Casimir bounds for Fe₇ as a sulfide-bridged trigonal prism with one end capped

All 7 sites are Fe³⁺ (s = 5/2). H = Σ J Sᵢ·Sⱼ over 12 bonds (model values, cm⁻¹):
J = 400 on 1–2, 1–3, 1–4, 5–6, 5–7, 6–7
J = 300 on 2–3, 2–4, 3–4
J = 250 on 2–5, 3–6, 4–7
Bound E₀, the lowest of its 279,936 energies, by splitting H into solvable pieces.

Bounds are rounded outwards (lower ones down, upper ones up). Gaps, the slack and its shares come from the printed numbers.

If H is a sum of pieces, E₀ is at least the sum of their lowest eigenvalues. S(A) sums the spins on the sites A, so S(A)² = Σ s(s+1) + 2Σ Sᵢ·Sⱼ. Two such spins of sizes a and b, coupled to c (written a ⊗ b → c), have S(A)·S(B) = [c(c+1) − a(a+1) − b(b+1)]/2. Images are under the 6 symmetries generated by (3 4)(6 7) and (2 3)(5 6).

Minimizing each bond, E₀ ≥ −6×400×(5/2)×(5/2 + 1) − 3×300×(5/2)×(5/2 + 1) − 3×250×(5/2)×(5/2 + 1) = −35437.5. That would need S₂·S(1,3,4,5) = −4×8.75 = −35, below its minimum −27.5.

A star is a site with some of its neighbours. A linear program shares the couplings among stars:
  50 S₂·S(1,3,4,5) ≥ −50×(5/2)×(10 + 1) = −1375; likewise S₃·S(1,2,4,6) and S₄·S(1,2,3,7)
  250 S₁·S(2,3,4) ≥ −250×(5/2)×(15/2 + 1) = −5312.5
  100 S₂·S(1,3,4) ≥ −100×(5/2)×(15/2 + 1) = −2125; likewise S₃·S(1,2,4) and S₄·S(1,2,3)
  200 S₅·S(2,6,7) ≥ −200×(5/2)×(15/2 + 1) = −4250; likewise S₆·S(3,5,7) and S₇·S(4,5,6)
Pairs in several pieces get their full J: 250 + 100 + 50 = 400 on 1–2; 2×100 + 2×50 = 300 on 2–3; 200 + 50 = 250 on 2–5; 2×200 = 400 on 5–6 (and pairs equivalent by symmetry). So E₀ ≥ −3×1375 − 5312.5 − 3×2125 − 3×4250 = −28562.5. No weights do better: ⟨Sᵢ·Sⱼ⟩ = −85/12 on 1–2, 1–3, 1–4, 2–3, 2–4, 3–4; −6.25 on 2–5, 3–6, 4–7; −7.5 on 5–6, 5–7, 6–7 obeys all such inequalities at this energy. But it makes S(1,2,3,4)² = 35 + 2×(−6×85/12) = −50, below its minimum 0.

Adding triangles and tetrahedra:
  150 S(1,2,3,4)² ≥ 0
  100 S₂·S(1,5) ≥ −100×(5/2)×(5 + 1) = −1500; likewise S₃·S(1,6) and S₄·S(1,7)
  200 S(5,6,7)² ≥ 200×(1/2)×(3/2) = 150
  150 S₂·S₅ ≥ −150×(5/2)×(5/2 + 1) = −1312.5; likewise S₃·S₆ and S₄·S₇
Pairs in several pieces get their full J: 300 + 100 = 400 on 1–2; 150 + 100 = 250 on 2–5 (and pairs equivalent by symmetry). Subtract the squares' s(s+1) terms, 1200×8.75 = 10500. So E₀ ≥ −3×1500 + 150 − 3×1312.5 − 10500 = −18787.5. Bicliques such as S(1,2)·S(3,4) gain nothing.

S(A)², S(B)² and S(A)·S(B) commute, so mixed pieces are solvable too, bonded or not:
  144 S(5,6,7)·S(1,2,3,4) + 75 S(5,6,7)² + 73 S(1,2,3,4)² is least at 1/2 ⊗ 0 → 1/2: 144×0 + 75×0.75 + 73×0 = 56.25
  18 S₂·S(1,3,4,5) + 4 S(1,3,4,5)² is least at 5/2 ⊗ 5 → 5/2: 18×(−15) + 4×30 = −150 [3 images]
  −152 S₅·S(1,3,4) + 55 S(1,3,4)² is least at 5/2 ⊗ 5/2 → 5: −152×6.25 + 55×8.75 = −468.75 [3 images]
  88 S₅·S(2,6,7) + 20 S(2,6,7)² is least at 5/2 ⊗ 11/2 → 3: 88×(−16.25) + 20×35.75 = −715 [3 images]
  −40 S₂·S(6,7) + 17 S(6,7)² is least at 5/2 ⊗ 2 → 9/2: −40×5 + 17×6 = −98 [3 images]
Pairs in several pieces get their full J: 146 + 2×110 + 18 + 2×8 = 400 on 1–2; 144 + 8 − 152 = 0 on 1–5; 146 + 110 + 2×18 + 8 = 300 on 2–3; 144 + 88 + 18 = 250 on 2–5; 144 + 40 + 8 − 40 − 152 = 0 on 2–6; 150 + 2×88 + 40 + 34 = 400 on 5–6 (and pairs equivalent by symmetry). Subtract the squares' s(s+1) terms, 1342×8.75 = 11742.5. So E₀ ≥ 56.25 − 3×150 − 3×468.75 − 3×715 − 3×98 − 11742.5 = −15981.5.

Any state's mean energy bounds E₀ from above. A collinear state with 3, 4, 5 down frustrates 1–2, 3–4, 6–7 and gives −4×2500 − 2×1875 − 3×1562.5 + 1875 + 2×2500 = −11562.5. In a coupled state Sᵢ acts as gᵢS(A) (projection theorem), with g = 1 at first. Joining A to B adds the energy K times the product S(A)·S(B), where K = Σ J gᵢgⱼ over the bonds between them:
  Align S(1,5) to 5: g = 1/2.
  Align S(3,7) to 5: g = 1/2.
  Align S(4,6) to 5: g = 1/2.
  S(1,5) with S₂, 5 ⊗ 5/2 → 5/2: product (8.75 − 30 − 8.75)/2 = −15, K = 400×(1/2) + 250×(1/2) = 325, energy −4875; g scales by (30 − 15)/8.75 = 12/7 and −5/7.
  S(3,7) with S(4,6), 5 ⊗ 5 → 2: product (6 − 30 − 30)/2 = −27, K = 300×(1/2)×(1/2) + 2×250×(1/2)×(1/2) + 400×(1/2)×(1/2) = 300, energy −8100; g scales by 1/2 and 1/2.
  S(1,2,5) with S(3,4,6,7), 5/2 ⊗ 2 → 1/2: product (0.75 − 8.75 − 6)/2 = −7, K = 4×400×(1/4)×(6/7) + 2×300×(−5/7)×(1/4) = 1650/7, energy −1650.
So E₀ ≤ −4875 − 8100 − 1650 = −14625, with S = 1/2.

method | certified E₀ | relative gap to −15372
12 bonds | ≥ −35438 | 131%
+ 49 stars | ≥ −28563 | 86%
+ 6 triangles and tetrahedra | ≥ −18788 | 22%
+ 6 bicliques | ≥ −18788 | 22%
13 pieces as above | ≥ −15982 | 4.0%
best mixed pieces found (<0.1 s) | ≥ −15977 | 3.9%
SDP, ⟨O†O⟩ ≥ 0 for O linear in the spins (6 moments, <0.1 s) | ≥ −17634 | 15%
SDP, O quadratic (56 moments, <0.1 s) | ≥ −15781 | 2.7%
collinear | ≤ −11562 | 25%
coupled | ≤ −14625 | 4.9%
matrix-product state (54 multiplets kept, S = 1/2, 1 s) | ≤ −15372 | 0

Uncertified ⟨Sᵢ·Sⱼ⟩, averaged over images, in the matrix-product state (coupled state in brackets): −2.99 (−3.50) on 1–2, −2.32 (−1.42) on 2–3, −6.88 (−7.00) on 2–5, −3.78 (−3.25) on 5–6. The last split's slack, −15372 + 15981.5 = 609.5, divides among its pieces by how far their means in that state (from unrounded correlations) exceed their minima:
piece | mean | minimum | share with images
−152 S₅·S(1,3,4) + 55 S(1,3,4)² | −364 | −468.75 | 52%
−40 S₂·S(6,7) + 17 S(6,7)² | −42 | −98 | 28%
88 S₅·S(2,6,7) + 20 S(2,6,7)² | −686 | −715 | 14%
18 S₂·S(1,3,4,5) + 4 S(1,3,4,5)² | −140.4 | −150 | 5%
144 S(5,6,7)·S(1,2,3,4) + 75 S(5,6,7)² + 73 S(1,2,3,4)² | 68 | 56.25 | 2%
Rounding makes the shares total 101%.